A two-dimensional exciton near a dielectric interface

At the distance d = 1 begins a medium with 9 times the permittivity, so v = 1/r − 0.8/√(r² + 4). In excitonic units the relative motion in the continuum plane has H = −½∇² + V, with V = −v. Enclose E, the lowest level with angular momentum m = 2.

Bounds are rounded outwards (lower ones down, upper ones up), and coefficients so as to raise the parabola. Gaps and percentages come from the printed numbers.

On radial functions, with measure r dr, H = −½(d²/dr² + (1/r)d/dr) + 2/r² + V. Near 0, v ≈ 1/r − 0.4, and far out v ≈ 0.2/r + 1.6/r³. Since V ≥ −1/r, the Coulomb level with no nodes, n = 5/2, gives E ≥ −1²/(2·2.5²) = −2/25. V is concave in r², so it lies below the parabola −0.00671 + 0.000001111r² that touches at r = 45. Its frequency is ω = √0.000002222, so E ≤ −0.00671 + 3ω ≤ −0.00223.

The positive function ψ = r² (r + 0.4)^(−0.332) exp(−0.08r) has
  Hψ/ψ = V − 0.0032 + 2.275/r − 2.10156/(r + 0.4) − 0.221112/(r + 0.4)².
Interval arithmetic shows that this exceeds −0.00352 everywhere, so by Barta's theorem E does too.
Some values, each from the unrounded v:
r | r·v | V | parabola | Hψ/ψ
1 | 0.642 | −0.642 | −0.00671 | 0.0156
4 | 0.284 | −0.0711 | −0.00669 | 0.00539
9 | 0.219 | −0.0243 | −0.00662 | −8.34e-4
20 | 0.204 | −0.0102 | −0.00627 | −0.00320
30 | 0.202 | −0.00673 | −0.00571 | −0.00346
40 | 0.201 | −0.00502 | −0.00493 | −0.00350
50 | 0.201 | −0.00401 | −0.00393 | −0.00350
90 | 0.200 | −0.00222 | 0.00229 | −0.00342
200 | 0.200 | −0.00100 | 0.0377 | −0.00332

Temple's E ≥ ⟨H⟩ − variance/(ρ − ⟨H⟩) needs a floor ρ under all but one level of m = 2. Counting nodes in a staircase below V gives ρ = −0.00173. The trial φ = r² (1 − 0.331r)exp(−0.069r) has Hφ = r² (0.248683 + 0.0007879455r)exp(−0.069r) + (V + 1/r)φ, so ⟨H⟩ ≈ 0.00120646 − 0.00387995 = −0.00267349, the first term being kinetic, with variance 8.92e-7. Subtracting 8.92e-7/9.43e-4 gives E ≥ −0.00362.

Lehmann's and Ritz's bounds from r² (1 + (α − 0.4)r)exp(−αr), with a geometric sequence of α chosen afresh in each row. The moments (uncertified) are Ritz's, and the variance is that of the mixture with the highest Temple bound. Gaps are relative to the binding at the best upper bound.
functions | first α | ratio | ⟨r⟩ | ⟨v⟩ | variance | lower | upper | gap/binding | seconds, given the α
1 | 0.069 | – | 58.9 | 0.00388 | 8.9e-7 | −0.00362 | −0.00267 | 0.29 | 0.006
2 | 0.055 | 2 | 39.3 | 0.00589 | 6.4e-7 | −0.00344 | −0.00313 | 0.093 | 0.009
3 | 0.055 | 2 | 37.7 | 0.00636 | 6.4e-7 | −0.00344 | −0.00320 | 0.072 | 0.01
5 | 0.1 | 1.5 | 35.8 | 0.00688 | 5.5e-8 | −0.003345 | −0.003316 | 0.0087 | 0.01
8 | 0.1 | 1.3 | 35.8 | 0.00690 | 9.0e-10 | −0.00331850 | −0.00331828 | 6.6e-5 | 0.02
12 | 0.09 | 1.3 | 35.8 | 0.00689 | 1.4e-11 | −0.0033184021 | −0.0033184007 | 4.2e-7 | 0.03

So −0.0033184021 ≤ E ≤ −0.0033184007. Half of the variance comes from r < 18 with one function, and from r < 86 with 12. Relative to the binding energy, the earlier lower bounds fall short of the best upper one by 2310% (Coulomb) and 6.1% (Barta).

Some low levels:
m, level | parabola | lower | upper
0, 1 | −0.144 | −1.6158685 | −1.6158684
1, 1 | −0.00521 | −0.0189706 | −0.0189705
0, 2 | −0.00223 | −0.0326397 | −0.0326395
2, 1 | −0.00223 | −0.0033185 | −0.0033184
1, 2 | −0.001252 | −0.0046154 | −0.0046153
0, 3 | −0.000799 | −0.0061095 | −0.0061094
So 2p lies at least 0.0136 above 2s, with which 1/r makes it degenerate. The first two s levels' upper bounds give binding energies in the ratio 50, against 9 for 1/r.